Nucleation of superconductivity in a film in a stepped magnetic field

The linearized Ginzburg–Landau operator H = −∂²/∂x² + (−i∂/∂y − A(x))² acts in the continuum strip, with ∂ψ/∂x = ½ψ at x = 0 and ∂ψ/∂x = 0 at x = 2.5. The field B = A′ is 1 for 0 < x < 1.5 and 0 for 1.5 < x < 2.5, and A(0) = 0. Enclose E, the bottom of the spectrum.

Bounds are rounded outwards (lower ones down, upper ones up), and the least values of G and the parabolas' minima are rounded down. Gaps come from the printed numbers.

Here A = x and 1.5 in turn. For ψ = e^(iky)f(x), the potential for f is (A − k)², with lowest level E(k).

From above, take f = 7 + 6x − x² on 0 < x < 2.5.
x | ∫f² | ∫f′² | ∫Af² | ∫A²f²
0 to 1.5 | 28653/160 | 63/2 | 103131/640 | 781803/4480
1.5 to 2.5 | 53483/240 | 13/3 | 53483/160 | 160449/320
The best k is ⟨A⟩ ≈ 1.2326, with energy 0.0892 + 1.6817 − 1.5193 + 0.0610 (the last from the boundary), so E ≤ 0.313.

At k = 1.3, for any continuous F, expanding ∫(f′ + Ff)² ≥ 0 bounds E(k) by the least of G = F′ − F² + (A − 1.3)².
x | F | G | least
0 to 0.25 | −0.5 − 0.44x | 1 − 3.04x + 0.8064x² | 0.290
0.25 to 0.5 | −0.61 | 1.3179 − 2.6x + x² | 0.267
0.5 to 0.75 | −0.73 + 0.24x | 1.3971 − 2.2496x + 0.9424x² | 0.240
0.75 to 1 | −0.85 + 0.4x | 1.3675 − 1.92x + 0.84x² | 0.287
1 to 1.25 | −0.85 + 0.4x | 1.3675 − 1.92x + 0.84x² | 0.270
1.25 to 1.5 | −0.8 + 0.36x | 1.41 − 2.024x + 0.8704x² | 0.240
1.5 to 1.75 | −0.68 + 0.28x | −0.1424 + 0.3808x − 0.0784x² | 0.252
1.75 to 2 | −0.61 + 0.24x | −0.0921 + 0.2928x − 0.0576x² | 0.243
2 to 2.25 | −0.61 + 0.24x | −0.0921 + 0.2928x − 0.0576x² | 0.263
2.25 to 2.5 | −0.61 + 0.24x | −0.0921 + 0.2928x − 0.0576x² | 0.275
The boundary terms have the right sign, as F(0) = −0.5 ≥ −0.5 and F(2.5) = −0.01 ≤ 0, so E(1.3) ≥ 0.240, against an uncertified estimate of 0.305.

A ranges from 0 to 1.5, and beyond those k the potential only rises. In between, E(k) − k² is a minimum of functions linear in k, so it's concave and lies above its chords. Fine step potentials bound E(k) at each node:
k | E(k) ≥ | parabola below E back to the last node (rounded) | its minimum
0 | 1.319 | – | –
1.1 | 0.326 | k² − 2.0027k + 1.3190 | 0.316 at 1.00
1.3 | 0.304 | k² − 2.5100k + 1.8770 | 0.301 at 1.26
1.5 | 0.344 | k² − 2.6000k + 1.9940 | 0.304 at 1.3
The weakest stretch, 1.1 to 1.3, gives E ≥ 0.301.

Finite elements at k = 1.274 give E ≤ 0.304419. Adding nodes where the bound is weakest, with each E(k) bounded to five places:
nodes | weakest k | lower | gap/max abs(B) | seconds
2 | 1.08 | 0.16 | 0.14 | 0.06
4 | 1.25 | 0.3028 | 0.0016 | 0.1
6 | 1.28 | 0.304359 | 6.0e-5 | 0.1
With 6 nodes, the parabolas stay above the unrounded upper bound outside [1.25, 1.3], so any minimizing k lies there.

At k = 1.274, ⟨x⟩ ≈ 1.58, ⟨(A − k)²⟩ ≈ 0.138 and E″ ≈ 1.5, and the regions hold 0.4071 and 0.5929 of the state (uncertified).